Stability against breakup of a biexciton with hole mass 1.5 and electron masses 2 and 1

Four point charges move in continuous three-dimensional space, with H = Σ pᵢ²/2mᵢ + Σᵢ<ⱼ qᵢqⱼ/rᵢⱼ and ħ = 1. Particles 1 to 4 have charges −1, +1, +1, −1 and masses 2, 1.5, 1.5, 1. E is the bottom of the spectrum, at zero total momentum, with identical particles symmetric in space. Labels such as 12 name groups of particles. Is there a bound state, and by how much?

All bounds are rounded outwards (lower ones down, upper ones up), with T and the required −V rounded up. Percentages come from the printed numbers and, except the first trial function's, are rounded down.

By the HVZ theorem the continuum starts at the lowest breakup into two fragments. A trial energy proves binding only against lower bounds on those. A fragment with no attraction counts as 0, and a pair with attraction −g/r and ν = 1/mᵢ + 1/mⱼ has −g²/(2ν). Triples are bounded below by a verified local energy (Barta) or by their pairs. Upper bounds come from Gaussians or from their own breakups. Rounded outwards:
12, 13: g = 1, ν = 7/6, energy [−0.42858, −0.42857]
24, 34: g = 1, ν = 5/3, energy −0.3
123: [−0.45165, −0.44830], at least 4.6% below its pair 12
124, 134: [−0.42933, −0.42857], not shown to be below its pair 12
234: [−0.31745, −0.31588], at least 5.2% below its pair 24

The breakups, up to symmetry, are:
fragments | their charges | energy
12 + 34 | 0, 0 | [−0.72858, −0.72857]
123 + 4 | +1, −1 | [−0.45165, −0.44830]
124 + 3 | −1, +1 | [−0.42933, −0.42857]
234 + 1 | +1, −1 | [−0.31745, −0.31588]
14 + 23 | −2, +2 | 0
The lowest is 12 + 34.

A first trial function is exp(−Σ aᵢⱼrᵢⱼ²), with a₁₂ = a₁₃ = 0.093, a₂₄ = a₃₄ = 0.041 and the rest zero. Its kinetic energy is (3/2)Σaν ≈ (3/2)(2 × 0.093 × 7/6 + 2 × 0.041 × 5/3) ≈ 0.531. Each ⟨1/r⟩ is √(8/(πΩ)), where Ω is the pair's resistance in a network of conductances aᵢⱼ: Ω₁₂ = Ω₁₃ = 9.108, Ω₁₄ = 17.57, Ω₂₃ = 14.93, Ω₂₄ = Ω₃₄ = 15.93. The potential energy is −2 × 0.5288 + 0.3807 + 0.4130 − 2 × 0.3998 ≈ −1.064. The total, about −0.533, is 27% short of −0.72858.

Sums of such Gaussians, symmetrized and with every aᵢⱼ locally optimized as a random search adds terms, under a growing cap on their widths, give in ball arithmetic the upper bounds U. Margins are relative, and rounded down.
Gaussians | U | margin below −0.72858 | seconds
1 | −0.617 | −15.4% | 0.03
3 | −0.708 | −2.83% | 0.08
8 | −0.738 | 1.29% | 0.3
20 | −0.74962 | 2.88% | 1
60 | −0.75215 | 3.23% | 2.5
200 | −0.75235 | 3.26% | 10

U first passes −0.72858 with eight Gaussians. The system is bound, by at least 0.0237. A separate splitting of H into triples gives E ≥ −0.8461, so the binding energy is at most 0.118.

In the last trial state (⟨1/r⟩ is rounded so as to raise the energy, and ⟨r⟩ is uncertified):
pairs | qᵢqⱼ | ⟨1/r⟩ | ⟨r⟩ | ⟨r⟩ of the pair alone
12, 13 | −1 | 0.61149 | 2.84 | 1.75
14 | +1 | 0.31593 | 4.21 | –
23 | +1 | 0.32633 | 4.09 | –
24, 34 | −1 | 0.46198 | 3.40 | 2.50
Its potential energy is thus V ≤ −1.5046, and its kinetic energy is found to be T ≤ 0.38116/m₁ + 0.28315/m₂ + 0.28315/m₃ + 0.18425/m₄. For other masses the same state, best dilated, gives E ≤ −V²/(4T). That proves binding if it's below each breakup whose fragments don't have opposite charges, since a 1/r tail binds any that do. For example:
change | T | E ≤ | those breakups ≥ | verdict
m₁ × 0.8 | 0.80001 | −0.7074 | −0.6871 (12 + 34) | bound
m₁ × 1.25 | 0.71425 | −0.7923 | −0.7688 (12 + 34) | bound
m₂ × 0.8 | 0.79956 | −0.7078 | −0.7013 (13 + 24) | bound
m₂ × 1.25 | 0.71461 | −0.7919 | −0.7839 (12 + 34) | bound
m₄ × 0.8 | 0.79843 | −0.7088 | −0.6895 (12 + 34) | bound
m₄ × 1.25 | 0.71552 | −0.7909 | −0.7695 (12 + 34) | bound
m₂ and m₃ × 0.8 | 0.84675 | −0.6683 | −0.6478 (12 + 34) | bound
m₂ and m₃ × 1.25 | 0.67686 | −0.8361 | −0.8100 (12 + 34) | bound
At the original masses it's enough that −V ≥ 1.4808 > √(4 × 0.75237 × 0.72858). The repulsions add up to at most 0.6423 and can only raise thresholds, so they could all be 3.7% stronger.

Suppose that only one level of the trial state's symmetry lay below ρ = −0.72858, which isn't proved. With the state's variance of 0.0119 and ρ − U ≥ 0.0237, Temple's inequality would give E ≥ −0.7523517 − 0.0119/0.0237 ≥ −1.255, no better than −0.8461. A further calculation, which weights the residual by the inverse kinetic energy (Lehmann and Goerisch), would give −0.752945. Without the hypothesis, this shows only that some level lies between that value and ρ.